Consistent marginals for the spin-(½, 1) Heisenberg cross-coupled ladder with four-spin exchange

Each cell n ∈ ℤ has spins aₙ and bₙ of lengths ½ and 1 (ħ = 1), and

H = Σₙ [aₙ·aₙ₊₁ + bₙ·bₙ₊₁ + 2 aₙ·bₙ + aₙ·bₙ₊₁ + bₙ·aₙ₊₁ − 0.25 (aₙ·aₙ₊₁)(bₙ·bₙ₊₁)].

Bound the ground-state energy per cell, e, by requiring a cluster's density matrix to look translation invariant.

Gaps and percentages come from the printed, rounded numbers, unless stated otherwise.

On the consecutive sites b₁, a₂, b₂, a₃, b₃ (written b₁…b₃), sharing each term equally among its copies gives

K = a₂·a₃ + (1/2) (b₁·b₂ + b₂·b₃ + b₁·a₂ + b₂·a₃) + a₂·b₂ + a₃·b₃ + a₂·b₃ − (1/4) (a₂·a₃)(b₂·b₃),

whose translates add up to H. The lowest sectors of K begin at −2.7582 for total spin 0 (4 multiplets), −2.732 for 1 (9) and −1.807 for 2 (8). So e ≥ −2.759 (bounds are verified and rounded outwards). Averaged over translations, the true state has the same reduced density matrix (marginal) on b₁a₂b₂ and b₂a₃b₃, and minimizing ⟨K⟩ under that condition raises the bound to −2.622. To see what matters, each row below requires one more operator to have the same mean on all its copies in the cluster. Each was picked for its gain and simplicity, from up to 13 tried at that step.

operator | copies' means in the previous optimal density matrix | e ≥ | part of the full gain so far | lost if only this row is dropped (from unrounded values)
aₙ·bₙ | −0.18, −1.00 | −2.726 | 24% | 5%
{aₙ₊₁·bₙ, bₙ·bₙ₊₁} (anticommutator) | −0.89, −1.29 | −2.684 | 55% | 3%
{bₙ·bₙ₊₁, bₙ₊₁·aₙ₊₁} (anticommutator) | 2.28, 0.85 | −2.636 | 90% | 45%
bₙ·aₙ₊₁ | 0.26, 0.37 | −2.622 | 100% | 10%

The multipliers of these conditions add terms that cancel between translates. Rounded, they give the certificate

K′ = a₂·a₃ + 0.5 b₁·b₂ + 0.5 b₂·b₃ + 1.68 a₂·b₂ + 0.32 a₃·b₃ + a₂·b₃ + 0.3 b₁·a₂ + 0.7 b₂·a₃ − 0.25 (a₂·a₃)(b₂·b₃) + 0.1 {a₂·b₁, b₁·b₂} − 0.1 {a₃·b₂, b₂·b₃} + 0.08 {b₁·b₂, b₂·a₂} − 0.08 {b₂·b₃, b₃·a₃}.

The lowest sectors of K′ begin at −2.435 for total spin 0, −2.6231 for 1 and −2.354 for 2. So e ≥ −2.624. The last row's −2.622 uses the multipliers before rounding, in a separate certificate.

Matrix-product states of bond dimension χ give e ≤ −2.362 (χ = 2), −2.517 (χ = 4), −2.535 (χ = 8) and −2.537 (χ = 16 to 32). The best product state found has −1.313, so the correlation energy is about 1.224. The table's three lower bounds impose no condition, equal means for the terms of H, and equal marginals. The gap from the third to −2.537 is given relative to the correlation energy.

best cluster tried of each length | states | no condition | terms of H | marginals | gap | time
a₁…b₂ | 36 | −3.125 | −3.125 | −3.125 | 48% | 0.06 s
b₁…b₃ | 108 | −2.759 | −2.641 | −2.622 | 6.9% | 0.1 s
a₁…b₃ | 216 | −2.630 | −2.598 | −2.597 | 4.9% | 0.1 s
a₁…a₄ | 432 | −2.869 | −2.598 | −2.597 | 4.9% | 0.2 s
a₁…b₄ | 1296 | −2.653 | −2.597 | −2.597 | 4.9% | 0.4 s
b₁…b₅ | 3888 | −2.618 | −2.570 | −2.564 | 2.2% | 6 s

Hence −2.564 ≤ e ≤ −2.537. The lower bound comes from the marginals on b₁…b₅, by a separate certificate that is not printed. On b₁…b₅, operators outside H close 18% of the gap left at −2.570.

uncertified mean | optimum on 5 spins | on 9 | trial state
aₙ·aₙ₊₁ | −0.137 | −0.115 | −0.109
bₙ·bₙ₊₁ | −1.000 | −0.902 | −0.852
aₙ·bₙ | −0.977 | −0.985 | −0.986
aₙ·bₙ₊₁ | 0.307 | 0.267 | 0.250
bₙ·aₙ₊₁ | 0.274 | 0.263 | 0.250
(aₙ·aₙ₊₁)(bₙ·bₙ₊₁) | 0.450 | 0.426 | 0.422
{aₙ₊₁·bₙ, bₙ·bₙ₊₁} | −1.410 | −1.413 | −1.409
{bₙ·bₙ₊₁, bₙ₊₁·aₙ₊₁} | 1.859 | 1.679 | 1.582

The optimum has entropy 1.64 bits on b₁…b₃ but 2.01 on b₁a₂b₂, a drop that no translation-invariant state can have. On b₁…b₅ the drop is 0.30 bits.

With coefficient g on O = (aₙ·aₙ₊₁)(bₙ·bₙ₊₁), equal marginals within a₁…b₄ and freshly optimized trial states with χ ≤ 16 give:

g | e ≥ | e ≤ | product state | gap | ⟨O⟩ at the optimum | in the trial state
−0.125 | −2.546 | −2.487 | −1.281 | 4.9% | 0.387 | 0.380
−0.25 | −2.597 | −2.537 | −1.313 | 4.9% | 0.436 | 0.421
−0.375 | −2.655 | −2.592 | −1.344 | 5.0% | 0.481 | 0.457
−0.5 | −2.717 | −2.651 | −1.375 | 5.2% | 0.524 | 0.489
−0.75 | −2.858 | −2.780 | −1.438 | 5.8% | 0.601 | 0.539